Completing the square for H₉⁸⁺ as a centred square antiprism

Nucleus 1 (charge 1) is at (0,0,0); nuclei 2–5 (charge 1) are at height z = 1.2, 1.05 from the z axis, at azimuths 0°, 90°, 180° and 270°; nuclei 6–9 (charge 1) are at height z = −1.2, 1.05 from the z axis, at azimuths 45°, 135°, 225° and 315°. They are held fixed. An electron in ℝ³, at distances r₁, …, r₉ from them, has H = −½Δ − 1/r₁ − … − 1/r₉ in atomic units. We bound its ground energy E from below by an inequality that holds point by point.

Bounds are rounded outwards (lower ones down, upper ones up). Gaps, and the percentages of them closed, come from the printed numbers.

For any real vector field F, ‖∇ψ + Fψ‖² ≥ 0 shows that E is at least the infimum of W = V + ½div F − ½|F|², V being H's potential. With unit vectors uᵢ pointing away from the nuclei, div uᵢ = 2/rᵢ. So F = u₁ + u₂ + u₃ + u₄ + u₅ + u₆ + u₇ + u₈ + u₉ cancels V exactly, but reaches |F| = 9 far away and proves only E ≥ −40.5.

The point group D₄d makes the sites within {2–9} equivalent. The distances are
site | to 1 | to 2–9
1 | – | 1.59 (×8)
2 | 1.59 | 1.48 (×2), 2.1, 2.53 (×2), 3.09 (×2)

Keep those cusps but let F = Σ fᵢuᵢ weaken with tᵢ = rᵢ/(rᵢ + 2). Then V + ½div F = Σ [(fᵢ − Zᵢ)/rᵢ + ½uᵢ·∇fᵢ], Zᵢ being the charges. Tuning the coefficients, and then searching among round ones nearby, gives
f₁ = 1 − 0.4t₁ + 0.4t₁² + 1.6t₁(t₂+t₃+t₄+t₅+t₆+t₇+t₈+t₉),
f₂ = 1 − 2.4t₂ − 2t₂² + 0.3t₂t₁ + 0.3t₂t₄ − 1.1t₂(t₆+t₉) + 1.8t₂(t₇+t₈),
and the others by symmetry. Far away every t is 1, so Σ fᵢ = 13.8 + 8×(−1.4) = 2.6 and W = −3.38. At some nearer points, in floating point, with W from the two rounded columns before it:
point | all tᵢ | all fᵢ | V + ½div F | ½F² | W
midway 2–3 | 0.41 0.27 0.27 0.45 0.45 0.55 0.58 0.60 0.58 | 3.38 0.51 0.51 −0.08 −0.08 −0.18 −0.58 −1.00 −0.58 | −4.663 | 0.659 | −5.322
midway 1–2 | 0.29 0.29 0.40 0.46 0.40 0.49 0.54 0.54 0.49 | 2.56 0.46 0.10 −0.16 0.10 −0.17 −0.59 −0.59 −0.17 | −5.110 | 0.307 | −5.417
midway 2–4 | 0.38 0.34 0.34 0.34 0.34 0.57 0.57 0.57 0.57 | 3.09 0.28 0.28 0.28 0.28 −0.57 −0.57 −0.57 −0.57 | −5.107 | 0.503 | −5.610
midway 2–6 | 0.33 0.39 0.45 0.54 0.51 0.39 0.51 0.54 0.45 | 2.88 0.24 −0.02 −0.56 −0.35 0.24 −0.35 −0.56 −0.02 | −4.493 | 1.083 | −5.576
midway 2–7 | 0.17 0.44 0.41 0.47 0.48 0.41 0.44 0.48 0.47 | 1.90 −0.04 0.08 −0.20 −0.31 0.08 −0.04 −0.31 −0.20 | −4.868 | 0.715 | −5.583
At a nucleus W stays finite, but can depend on the direction of approach: −4.99 at 1 and −5.20 ± 0.45 at 2. The lowest value that a search finds is −5.646, at the distances 0.64, 1.4, 2.0, 2.0, 1.4, 1.8, 2.1, 1.7, 1.3 from the nuclei. Points prove nothing between them, so interval arithmetic covers space, up to symmetry, with about 60000 boxes, and proves W ≥ −5.65 in all of them and beyond. Hence E ≥ −5.65.

W is concave in the coefficients, so tuning them is a convex problem. The proved floors below come from unrounded coefficients, tuned with a penalty on their size and a margin far away to spare boxes; the last column is the optimum without those, on sample points and uncertified. If ten million boxes give no proof, the penalty is raised, and the table counts only the last try. Gaps are measured from the top of −5.4096 ≤ E ≤ −5.4080, which 18 Sturmian shells give in 2.5 s.
terms in fᵢ | coefficients | E ≥ | gap/(−E) | boxes | time | optimum
tᵢ | 2 | −7.12 | 32% | 2000 | 0.6 s | −7.05
up to tᵢ² | 4 | −6.68 | 24% | 50000 | 0.7 s | −6.65
up to tᵢ⁴ | 8 | −5.8 | 7.2% | 40000 | 1.1 s | −5.74
up to tᵢ², tᵢtⱼ | 10 | −5.507 | 1.8% | 7000000 | 107 s | −5.495
up to tᵢ³, tᵢtⱼ | 12 | −5.485 | 1.4% | 9000000 | 134 s | −5.480
up to tᵢ⁴, tᵢtⱼ, tᵢ²tⱼ, tᵢtⱼ² | 26 | −5.435 | 0.50% | 8000000 | 126 s | −5.417

From the optimum −6.65, two more powers of tᵢ close 73% of the gap, and the products tᵢtⱼ instead close 93%. In the second row, 81% of the optimum's Lagrange multipliers sit within 0.1 of {2–9}, where W swings over −5.57 ± 1.08 with the direction. With the products that swing is ± 0.12. Leaving out one product and its symmetric partners lowers the optimum −5.495 to −5.555 for t₁t₂ (1.59 apart) and −5.526 for t₂t₄ (2.1 apart), but widens the fourth row's optimal gap by under a fifth for t₂t₃ (1.48 apart), t₂t₆ (2.53 apart) or t₂t₇ (3.09 apart).